Inner projections for two particles in a two-dimensional trap, with Rydberg-dressed repulsion

Two particles in ℝ² have H = ½(p₁² + p₂² + r₁² + r₂²) + V in oscillator units, with V = 1000/(64 + r⁶) at distance r. E is the lowest level with relative angular momentum 5 (as for polarized fermions) and an unexcited centre of mass.

Bounds are rounded outwards (lower ones down, upper ones up). Gaps come from the printed numbers.

Write the state as f(r) times the free r⁵ exp(−r²/4). On f, H = 7 + K + V, and means ⟨…⟩ have the weight r¹¹ exp(−r²/2). Here Krᵏ = k rᵏ − k(k + 10) rᵏ⁻², so Kr² = −24 + 2r² and Kr³ = −39r + 3r³. Its levels are 0, 2, 4, … ⟨Krᵏ⟩ = 0 and ⟨r⟩ = μ = (693/256)√(π/2) ≈ 3.392761 give ⟨r²⟩ = 12, ⟨r³⟩ = 13μ, ⟨r⁴⟩ = 168, ⟨r⁵⟩ = 195μ, ⟨r⁶⟩ = 2688, ⟨r⁷⟩ = 3315μ, ⟨r⁸⟩ = 48384, ⟨r⁹⟩ = 62985μ, ⟨r¹⁰⟩ = 967680, ⟨r¹¹⟩ = 1322685μ and ⟨r¹²⟩ = 21288960.

Schwarz's inequality gives V ≥ |g⟩⟨g|/⟨g²/V⟩ for any g. Choosing g = (K − ε)f makes this weaker repulsion solvable: it lifts as many of K's levels above ε as the quadratic form G = ⟨fg⟩ + ⟨g²/V⟩ has negative directions. Try f = 1, with Kf = 0 and 1/V = (64 + r⁶)/1000:
⟨(64 + r⁶)f²⟩ = ⟨64 + r⁶⟩ = 64 + 2688 = 2752.
So G = (344/125)ε² − ε, negative from 0 to 0.363. Hence E − 7 ≥ 0.363.

At ε = 0.768, one level must be lifted:
f = 1 − 1.3r² + 0.12r³
g = 30.432 − 4.68r − 1.6016r² + 0.26784r³
⟨fg⟩ ≈ −53.8600
⟨g²/V⟩ ≈ 53.8232.
G ≈ −0.0368 < 0, so E − 7 ≥ 0.768. Bazley's projection on 1, 2, 4, 8 and 16 of K's eigenfunctions gives 0.363, 0.653, 0.7780, 0.7819 and 0.783122.

Building f from the first n of 1, r², r³, …, with Rayleigh–Ritz in the same, encloses E − 7. Gaps are relative to V's shift of this level, about 0.783.
n | lower | upper | gap | time
2 | 0.65 | 0.80 | 19% | 8 ms
3 | 0.768 | 0.785 | 2.2% | 0.22 s
4 | 0.7805 | 0.7842 | 0.47% | 0.11 s
6 | 0.7818 | 0.7832 | 0.18% | 20 ms
8 | 0.78304 | 0.78316 | 0.015% | 40 ms
12 | 0.7831308 | 0.7831379 | 0.00091% | 80 ms
16 | 0.78313658 | 0.78313724 | 8.4×10⁻⁵% | 0.12 s
24 | 0.7831371787 | 0.7831371888 | 1.3×10⁻⁶% | 0.25 s
So 7.7831371787 ≤ E ≤ 7.7831371888.